Six pairs in 12 evenly spaced levels, with a coupling of finite range in energy

A grain has 12 twofold levels at ε₁, …, ε₁₂ = 0, 1, …, 11. With b_i† creating a pair in level i and n_i = b_i†b_i = 0 or 1, H = Σ 2ε_i n_i − Σ G_ij b_i†b_j, where G_ij = 1.6 for |i − j| ≤ 3 and 0 beyond. Bound the lowest energy E of 12 electrons that are all paired (924 states).

Bounds are rounded outwards (lower ones down, upper ones up). Gaps come from the printed numbers.

The best single filling of six levels gives E ≤ 30 − 9.6 = 20.4. Second-order perturbation theory lowers that by 1.6²/2 + 1.6²/4 + 1.6²/4 + 1.6²/6 + … (6 terms) ≈ 3.840, to 16.560, which the bounds below show to be over E. ⟨H⟩ is linear in the positive matrix P_ij = ⟨b_i†b_j⟩ of trace 6, and a single pair's energies are ≥ −4.77, 0.15, 2.17, 4.23, …, so E ≥ 6·(−4.77) = −28.62. Yang's cap of 6·7/12 = 7/2 on P's eigenvalues gives E ≥ (7/2)·(−4.77) + (5/2)·0.15 ≥ −16.32.

Projected BCS gives E ≤ 12.738 and diagonalization gives E ≤ 12.480, a gain of 7.92 on the single filling, and gaps are shares of that. Minimizing ⟨H⟩ under more and more conditions that every state obeys (⪰ 0 marks a Gram matrix) gives lower bounds:
(1) P ⪰ 0, ⟨n_i⟩ ≤ 1 and Σ⟨n_i⟩ = 6 (78 moments, 30 ms): E ≥ −22.781, gap 445%. This optimum has |P(1,2)| = 1.00, above √((1 − ⟨n₁⟩)(1 − ⟨n₂⟩)) = √((1 − 1.00)(1 − 1.00)), which (2) forbids.
(2) Holes, ⟨b_i b_j†⟩ ⪰ 0 (78 moments, 40 ms): E ≥ 3.443, gap 114%.
(3) Positive density matrices for all 66 sets of two levels (144 moments, 0.2 s): E ≥ 3.443, no gain to these digits.
(4) ⟨n_i n_j⟩ ⪰ 0 and Σ_j ⟨n_i n_j⟩ = 6⟨n_i⟩ (144 moments, 0.2 s): E ≥ 11.094, gap 18%. This optimum violates (5), with the eigenvalue −0.12 at k = 5.
(5) The 24 matrices ⟨m b_i†b_j + (1 − m) b_j b_i†⟩ ⪰ 0, with m = n_k or 1 − n_k and i, j ≠ k (144 moments, 0.3 s): E ≥ 11.152, gap 17%.
(6) Both halves of (5) separately, with Σ_(k≠i,j) ⟨n_k b_i†b_j⟩ = 5 P_ij for i ≠ j (804 moments, 0.8 s): E ≥ 11.323, gap 15%.
At (5), dropping (2) gives 10.930, (3) gives 4.985 and (4) gives 9.685.

Some of the moments at some of these optima (uncertified), beside the trial states':
optimum | (1) | (2) | (4) | (6) | projected BCS | diagonalization
⟨n₁⟩ | 1.00 | 0.93 | 0.97 | 0.97 | 0.98 | 0.98
⟨n₃⟩ | 1.00 | 0.59 | 0.82 | 0.82 | 0.90 | 0.88
⟨n₄⟩ | 1.00 | 0.50 | 0.69 | 0.71 | 0.79 | 0.77
⟨n₅⟩ | 1.00 | 0.50 | 0.61 | 0.61 | 0.66 | 0.65
⟨n₆⟩ | 0.57 | 0.50 | 0.54 | 0.53 | 0.55 | 0.55
⟨n₇⟩ | 0.26 | 0.50 | 0.46 | 0.47 | 0.45 | 0.45
⟨n₈⟩ | 0.11 | 0.50 | 0.39 | 0.39 | 0.34 | 0.35
⟨n₉⟩ | 0.04 | 0.50 | 0.31 | 0.29 | 0.21 | 0.23
⟨n₁₀⟩ | 0.01 | 0.41 | 0.18 | 0.18 | 0.10 | 0.12
⟨n₁₂⟩ | 0.0008 | 0.07 | 0.03 | 0.03 | 0.02 | 0.02
P(6,1) | 0.75 | 0.18 | 0.09 | 0.09 | 0.07 | 0.07
P(6,5) | 0.75 | 0.50 | 0.34 | 0.32 | 0.28 | 0.28
P(6,7) | 0.39 | 0.50 | 0.22 | 0.27 | 0.30 | 0.28
P(6,8) | 0.25 | 0.50 | 0.34 | 0.29 | 0.28 | 0.28
P(6,12) | 0.02 | 0.18 | 0.06 | 0.07 | 0.07 | 0.07
P's top eigenvalue | 6.00 | 4.34 | 2.22 | 2.31 | 2.18 | 2.17

So E is 11.323 to 12.480, with the lower bound from step (6), whose own certificate isn't printed. Other sectors are bounded by separate runs of step (6) and of the trial states. With levels 6 and 7 blocked by single electrons (energy 5 + 6) and five pairs in the rest, the total is 22.134 to 22.194. Breaking that pair changes the energy by 9.654 to 10.871, against 1 without interaction. With levels 5 and 7 blocked by single electrons (energy 4 + 6) and five pairs in the rest, the total is 21.946 to 22.050. Breaking that pair changes the energy by 9.466 to 10.727, against 2 without interaction.